4-state Potts model on the pyrochlore lattice, with J₁, J₂, J₃, J₃′ and J₄

The infinite pyrochlore lattice has sites (0,0,0), (1,1,0), (1,0,1), (0,1,1), repeated with periods (2,2,0), (2,0,2) and (0,2,2), with metric R² = x² + y² + z². Each site has one of 4 colours s, and H = Σ J δ(sᵢ, sⱼ), counting each pair once, with couplings labelled by symmetry class.

class | R² | example | pairs per site
1 | 2 | (0,0,0) to (1,1,0) | 3
2 | 6 | (0,0,0) to (2,−1,1) | 6
3 | 8 | (0,0,0) to (−2,2,0), no site at its midpoint | 3
3′ | 8 | (0,0,0) to (2,2,0), a site at its midpoint | 3
4 | 10 | (0,0,0) to (−3,1,0) | 6

Bound the ground-state energy per site, E₀, for (J₁, J₂, J₃, J₃′, J₄) = (−3, −1, 1, −1, 1), (12, 6, −4, 5, −1) and (8, 3, 6, 6, −6).

With spatial averages P = ⟨δ(sᵢ, sⱼ)⟩, the energy per site is E = 3J₁P₁ + 6J₂P₂ + 3J₃P₃ + 3J₃′P₃′ + 6J₄P₄. An inequality that holds in every state of a small cluster can be averaged over all the cluster's symmetry images. That makes it a linear constraint on these moments in any configuration, periodic or not. Below, a, b, c, … are the values on a cluster's sites, in order, and brackets give the classes of their pairs. Each step adds a constraint that the last optimum violates, and minimizes E again. The steps were picked from a wider search, with the final certificate known.

For (−3, −1, 1, −1, 1), E = −9P₁ − 6P₂ + 3P₃ − 3P₃′ + 6P₄. Term by term, E ≥ −18 at the moments (P₁, P₂, P₃, P₃′, P₄) = (1, 1, 0, 1, 0).
On the triangle a (3,−1,0), b (0,0,0), c (1,0,1) [bc in class 1; ac in 2; ab in 4], weights 1, 1, −1 give ⟨Σ N²⟩ = 3 − 2P₁ − 2P₂ + 2P₄ ≥ 1, or L₁ = 1 − P₁ − P₂ + P₄ ≥ 0. Here N is the total weight of the sites of one colour, and 4 integers with a given sum have the least Σ N² when as equal as possible. It was −1 at the last optimum; now linear programming gives E ≥ −12 at (1, 1, 0, 1, 1).
On the equilateral triangle a (0,0,0), b (2,2,0), c (2,0,2) [bc in 3; ab, ac in 3′], weights −1, 1, 1 give ⟨Σ N²⟩ = 3 + 2P₃ − 4P₃′ ≥ 1, or L₂ = 1 + P₃ − 2P₃′ ≥ 0. It was −1; now E ≥ −21/2 at (1, 1, 0, 1/2, 1).
On (2,−2,0), (0,0,0), (1,0,1) [bc in 1; ac in 2; ab in 3], weights 1, 1, −1 give ⟨Σ N²⟩ = 3 − 2P₁ − 2P₂ + 2P₃ ≥ 1, or L₃ = 1 − P₁ − P₂ + P₃ ≥ 0. It was −1, but (1, 0, 0, 1/2, 0) still reaches −21/2.
On (−1,−1,0), (0,0,0), (1,0,1) [ab, bc in 1; ac in 2], weights 1, −1, 1 give ⟨Σ N²⟩ = 3 − 4P₁ + 2P₂ ≥ 1, or L₄ = 1 − 2P₁ + P₂ ≥ 0. It was −1; now E ≥ −19/2 at (2/3, 1/3, 0, 1/2, 0).
On the regular tetrahedron a (0,0,0), b (2,2,0), c (2,0,2), d (0,2,2) [bc, bd, cd in 3; ab, ac, ad in 3′], weights −1, 1, 1, 1 give ⟨Σ N²⟩ = 4 + 6P₃ − 6P₃′ ≥ 1+1, or L₅ = 1 + 3P₃ − 3P₃′ ≥ 0. It was −1/2; now E ≥ −28/3 at (7/9, 5/9, 1/3, 2/3, 1/3).
On a (0,0,0), b (−3,1,0), c (−2,2,0), d (0,1,1), e (−2,0,2) [ad, bc in 1; be, cd, de in 2; ac, ae, ce in 3; ab, bd in 4], weights 1, −1, 1, −1, 1 give ⟨Σ N²⟩ = 5 − 4P₁ − 6P₂ + 6P₃ ≥ 1, or L₆ = 2 − 2P₁ − 3P₂ + 3P₃ ≥ 0. It was −2/9; now E ≥ −37/4 at (3/4, 1/2, 1/3, 2/3, 1/4).
The certificate is E + 37/4 = 6L₁ + (9/8)L₂ + (9/8)L₄ + (1/4)L₅ + (3/8)L₆, in which no term is negative. From above, a search of periodic cells suggests colour 1 at (0,0,0), (1,1,0), (3,3,0), (1,0,1), (0,1,1), (0,2,2), (1,2,3), (0,3,3); otherwise colour 2, with periods (2,0,2), (2,4,−2), (−2,4,2) (16-site cell). Per cell 36 of 48, 48 of 96, 16 of 48, 32 of 48 and 24 of 96 pairs are alike, which matches the optimum, so E₀ = −37/4.
Relative to the ordering energy (a uniformly random configuration’s energy minus this one’s), −9/4 + 37/4 = 7, the gap went 125%, 39%, 18%, 18%, 3.6%, 1.2%, 0, and dropping one constraint reopens it to 82% (L₁), 5.4% (L₂), 11% (L₄), 1.2% (L₅) or 1.2% (L₆). The simpler choice of colour 1 everywhere has moments (1, 1, 1, 1, 1), so the certificate's nonzero term is L₅ = 1, and it lies (1/4)·1 = 1/4 above the lower bound.

For (12, 6, −4, 5, −1), E = 36P₁ + 36P₂ − 12P₃ + 15P₃′ − 6P₄. With L₁ to L₆, E ≥ −18 at (0, 0, 1, 0, 1).
On (4,0,0), (2,2,0), (1,0,1) [bc in 2; ab in 3; ac in 4], weights −1, 1, 1 give ⟨Σ N²⟩ = 3 + 2P₂ − 2P₃ − 2P₄ ≥ 1, or L₇ = 1 + P₂ − P₃ − P₄ ≥ 0. It was −1; now E ≥ −12 at (0, 0, 1, 0, 0).
On a (2,1,−1), b (0,0,0), c (2,2,0), d (1,0,1), e (0,1,1) [ac, bd, be, de in 1; ab, ad, cd, ce in 2; ae, bc in 3′], unit weights give ⟨Σ N²⟩ = 5 + 8P₁ + 8P₂ + 4P₃′ ≥ 4+1+1+1, or L₈ = −1 + 4P₁ + 4P₂ + 2P₃′ ≥ 0. It was −1; now E ≥ −9/2 at (0, 0, 1, 1/2, 0).
On a (0,0,0), b (1,1,0), c (2,2,0), d (1,0,1), e (0,1,1) [ab, ad, ae, bc, bd, be, de in 1; cd, ce in 2; ac in 3′], unit weights give ⟨Σ N²⟩ = 5 + 14P₁ + 4P₂ + 2P₃′ ≥ 4+1+1+1, or L₉ = −1 + 7P₁ + 2P₂ + P₃′ ≥ 0. It was −1/2; now E ≥ −39/10 at (1/10, 0, 1, 3/10, 0).
On a (1,1,0), b (2,2,0), c (1,0,1), d (3,2,1), e (2,0,2) [ab, ac, bd, ce in 1; ad, ae, bc, de in 2; be, cd in 3], weights 1, −1, −1, 1, 1 give ⟨Σ N²⟩ = 5 − 8P₁ + 8P₂ − 4P₃ ≥ 1, or L₁₀ = 1 − 2P₁ + 2P₂ − P₃ ≥ 0. It was −1/5, but (1/10, 1/10, 1, 1/10, 1/10) still reaches −39/10.
On the octahedron a (2,1,−1), b (1,2,−1), c (0,0,0), d (2,2,0), e (1,0,1), f (0,1,1) [ab, ad, bd, ce, cf, ef in 1; ac, ae, bc, bf, de, df in 2; af, be, cd in 3′], unit weights give ⟨Σ N²⟩ = 6 + 12P₁ + 12P₂ + 6P₃′ ≥ 4+4+1+1, or L₁₁ = −2 + 6P₁ + 6P₂ + 3P₃′ ≥ 0. It was −1/2; now E ≥ −8/5 at (1/15, 1/15, 1, 2/5, 1/15).
On a (2,1,−1), b (0,0,0), c (1,1,0), d (2,2,0), e (1,0,1), f (0,1,1) [ac, ad, bc, be, bf, cd, ce, cf, ef in 1; ab, ae, de, df in 2; af, bd in 3′], unit weights give ⟨Σ N²⟩ = 6 + 18P₁ + 8P₂ + 4P₃′ ≥ 4+4+1+1, or L₁₂ = −2 + 9P₁ + 4P₂ + 2P₃′ ≥ 0. It was −1/3; now E ≥ −6/5 at (2/15, 2/15, 1, 2/15, 2/15).
On a (2,1,−1), b (1,2,−1), c (0,0,0), d (1,1,0), e (2,2,0), f (1,0,1), g (0,1,1) [ab, ad, ae, bd, be, cd, cf, cg, de, df, dg, fg in 1; ac, af, bc, bg, ef, eg in 2; ag, bf, ce in 3′], unit weights give ⟨Σ N²⟩ = 7 + 24P₁ + 12P₂ + 6P₃′ ≥ 4+4+4+1, or L₁₃ = −1 + 4P₁ + 2P₂ + P₃′ ≥ 0. It was −1/15; now E ≥ −1 at (1/6, 1/6, 1, 0, 1/6).
The certificate is E + 1 = 6L₇ + 4L₁₀ + 11L₁₃ + 2(1 − P₃) + 4P₃′. Take colour 1 at (3,3,0), (1,0,1), (3,2,1), (1,−1,2), (−1,1,2), (−1,0,3), (1,2,3), (1,1,4); colour 2 at (0,0,0), (−2,2,0), (0,1,1), (2,3,1), (0,−2,2), (−2,0,2), (0,−1,3), (2,1,3); colour 3 at (2,1,−1), (1,2,−1), (2,−1,1), (−1,2,1), (3,0,3), (0,3,3), (1,0,5), (0,1,5); otherwise colour 4, with periods (4,4,0), (4,0,4), (0,4,4) (32-site cell). Per cell 16 of 96, 32 of 192, 96 of 96, 0 of 96 and 32 of 192 pairs are alike, which matches the optimum, so E₀ = −1.
Relative to the ordering energy, 69/4 + 1 = 73/4, the gap went 93%, 60%, 19%, 16%, 16%, 3.3%, 1.1%, 0, and dropping one constraint reopens it to 27% (L₇) or 1.1% (L₁₃). Dropping just L₁₀ costs nothing. For general couplings the multipliers are −6J₄ on L₇, (4J₂ + 4J₄ − J₁)/2 on L₁₀, (J₁ + 2J₂ + 2J₄)/2 on L₁₃, (J₁ − 4J₂ − 6J₃ + 8J₄)/2 on (1 − P₃) and (6J₃′ − J₁ − 2J₂ − 2J₄)/2 on P₃′. Varying J₂ alone, the proof holds for 4 ≤ J₂ ≤ 7.

For (8, 3, 6, 6, −6), E = 24P₁ + 18P₂ + 18P₃ + 18P₃′ − 36P₄. With L₁ to L₁₃, E ≥ −29 at (1/6, 1/6, 0, 0, 1).
On (3,−1,0), (0,0,0), (2,2,0) [bc in 3′; ab, ac in 4], weights −1, 1, 1 give ⟨Σ N²⟩ = 3 + 2P₃′ − 4P₄ ≥ 1, or L₁₄ = 1 + P₃′ − 2P₄ ≥ 0. It was −1; now E ≥ −14 at (1/6, 0, 0, 1/3, 2/3).
On a (1,1,0), b (2,2,0), c (1,0,1), d (2,0,2), e (0,2,2) [ab, ac, cd in 1; ad, ae, bc, ce in 2; bd, be, de in 3], unit weights give ⟨Σ N²⟩ = 5 + 6P₁ + 8P₂ + 6P₃ ≥ 4+1+1+1, or L₁₅ = −1 + 3P₁ + 4P₂ + 3P₃ ≥ 0. It was −1/2; now E ≥ −64/5 at (1/15, 1/5, 0, 1/3, 2/3).
On (0,0,0), (−3,1,0), (0,1,1) [ac in 1; ab, bc in 4], weights 1, −1, 1 give ⟨Σ N²⟩ = 3 + 2P₁ − 4P₄ ≥ 1, or L₁₆ = 1 + P₁ − 2P₄ ≥ 0. It was −4/15; now E ≥ −12 at (1/7, 1/7, 0, 1/7, 4/7).
On a (0,0,0), b (1,1,0), c (2,2,0), d (1,0,1), e (0,1,1), f (2,0,2), g (0,2,2), with [ab] for δ(a, b), add these lines, whose means follow the arrows:
  2([bc] + [df] + [eg]) + [ab] + [ad] + [ae] + [bd] + [be] + [de] → 12P₁
  2([bf] + [bg] + [cd] + [ce] + [dg] + [ef]) → 12P₂
  3([cf] + [cg] + [fg]) → 9P₃
  2([ac] + [af] + [ag]) → 6P₃′
Over 4⁷ states the least sum is 5, so L₁₇ = −5 + 12P₁ + 12P₂ + 9P₃ + 6P₃′ ≥ 0. It was −5/7; now E ≥ −67/6 at (2/9, 1/12, 0, 2/9, 11/18).
On a (3,0,−1), b (2,1,−1), c (3,−1,0), d (0,0,0), e (2,2,0), f (2,−1,1), g (0,1,1), k (3,2,1), l (2,0,2), m (3,1,2), add:
  2([ab] + [cf] + [dg] + [ek] + [lm]) − ([be] + [fl]) → 8P₁
  [ak] + [bf] + [cm] + [el] → 4P₃
  2([bg] + [de] + [dl] + [fg]) → 8P₃′
  −2([ad] + [am] + [bl] + [cd] + [ck] + [ef] + [gk] + [gm]) − 3([al] + [bm] + [ce] + [fk]) → −28P₄
Over 4¹⁰ states the least sum is −12, so L₁₈ = 3 + 2P₁ + P₃ + 2P₃′ − 7P₄ ≥ 0. It was −7/18; now E ≥ −48/5 at (7/20, 0, 0, 2/15, 17/30).
On the sites of L₁₈, add:
  2([ab] + [cf] + [dg] + [ek] + [lm]) − 2([be] + [fl]) → 6P₁
  [af] + [bc] + [em] + [kl] → 4P₂
  2([bf] + [el]) + [ak] + [cm] → 6P₃
  2([bg] + [de] + [dl] + [fg]) → 8P₃′
  −2([ad] + [am] + [bl] + [cd] + [ck] + [ef] + [gk] + [gm]) − 3([al] + [bm] + [ce] + [fk]) → −28P₄
Over 4¹⁰ states the least sum is −12, so L₁₉ = 6 + 3P₁ + 2P₂ + 3P₃ + 4P₃′ − 14P₄ ≥ 0. It was −7/20; now E ≥ −237/26 at (7/26, 7/52, 0, 1/39, 20/39).
On a (0,0,0), b (1,1,0), c (2,2,0), d (2,0,2), e (0,2,2) [ab, bc in 1; bd, be in 2; cd, ce, de in 3; ac, ad, ae in 3′], unit weights give ⟨Σ N²⟩ = 5 + 4P₁ + 4P₂ + 6P₃ + 6P₃′ ≥ 4+1+1+1, or L₂₀ = −1 + 2P₁ + 2P₂ + 3P₃ + 3P₃′ ≥ 0. It was −3/26; now E ≥ −501/55 at (14/55, 1/10, 3/55, 7/165, 86/165).
On the sites of L₁₈, add:
  2([ab] + [cf] + [dg] + [ek] + [lm]) − 2([be] + [fl]) → 6P₁
  [af] + [bc] + [em] + [kl] − ([ae] + [bk] + [cl] + [fm]) → 0, in class 2
  2([bf] + [el]) + [ak] + [cm] → 6P₃
  3([bg] + [de] + [dl] + [fg]) → 12P₃′
  −2([ad] + [am] + [bl] + [cd] + [ck] + [ef] + [gk] + [gm]) − 3([al] + [bm] + [ce] + [fk]) → −28P₄
Over 4¹⁰ states the least sum is −12, so L₂₁ = 6 + 3P₁ + 3P₃ + 6P₃′ − 14P₄ ≥ 0. It was −19/165; now E ≥ −446/49 at (5/21, 4/63, 1/9, 4/63, 26/49).
The certificate is E + 446/49 = (62/49)L₁₇ + (108/49)L₁₈ + (69/49)L₁₉ + (3/49)L₂₁. Take colour 1 at (0,0,0), (1,1,0), (3,3,0), (0,4,0), (1,−2,3), (3,0,3), (2,1,3), (0,3,3); colour 2 at (1,−2,−1), (0,3,−1), (0,−2,2), (2,0,2), (3,1,2), (1,3,2), (1,0,5), (0,1,5); colour 3 at (1,3,−2), (1,0,1), (0,1,1), (2,3,1), (1,4,1), (0,0,4), (1,1,4), (0,4,4); otherwise colour 4, with periods (4,0,0), (2,6,0), (2,0,6) (36-site cell). Per cell 24 of 108, 0 of 216, 24 of 108, 24 of 108 and 120 of 216 pairs are alike, and the moments are (2/9, 0, 2/9, 2/9, 5/9), so −446/49 ≤ E₀ ≤ −20/3. The gap, (62/49)·1 + (108/49)·(2/9) + (69/49)·(4/9) + (3/49)·(8/9) = 358/147, comes from L₁₇ = 1, L₁₈ = 2/9, L₁₉ = 4/9 and L₂₁ = 8/9. The search did not close it.
Relative to the ordering energy, 21/2 + 20/3 = 103/6, the gap went 130%, 43%, 36%, 31%, 26%, 17%, 14%, 14%, 14%, and dropping one constraint widens it to 19% (L₁₇), 17% (L₁₈) or 17% (L₁₉). Dropping another loses only 0.041% (L₂₁) of that energy. The simpler choice of colour 1 where 3y + 4z ≡ 0, 3 mod 12; colour 2 for 6, 9; colour 3 for 1, 4, 7, 10; otherwise colour 4 (24-site cell) has moments (5/18, 0, 2/9, 2/9, 7/12), so the certificate's nonzero terms are L₁₇ = 5/3, L₁₈ = 5/36, L₁₉ = 2/9 and L₂₁ = 2/3, and it lies (62/49)·(5/3) + (108/49)·(5/36) + (69/49)·(2/9) + (3/49)·(2/3) = 407/147 above the lower bound.

The searches whose results were kept took 3 s.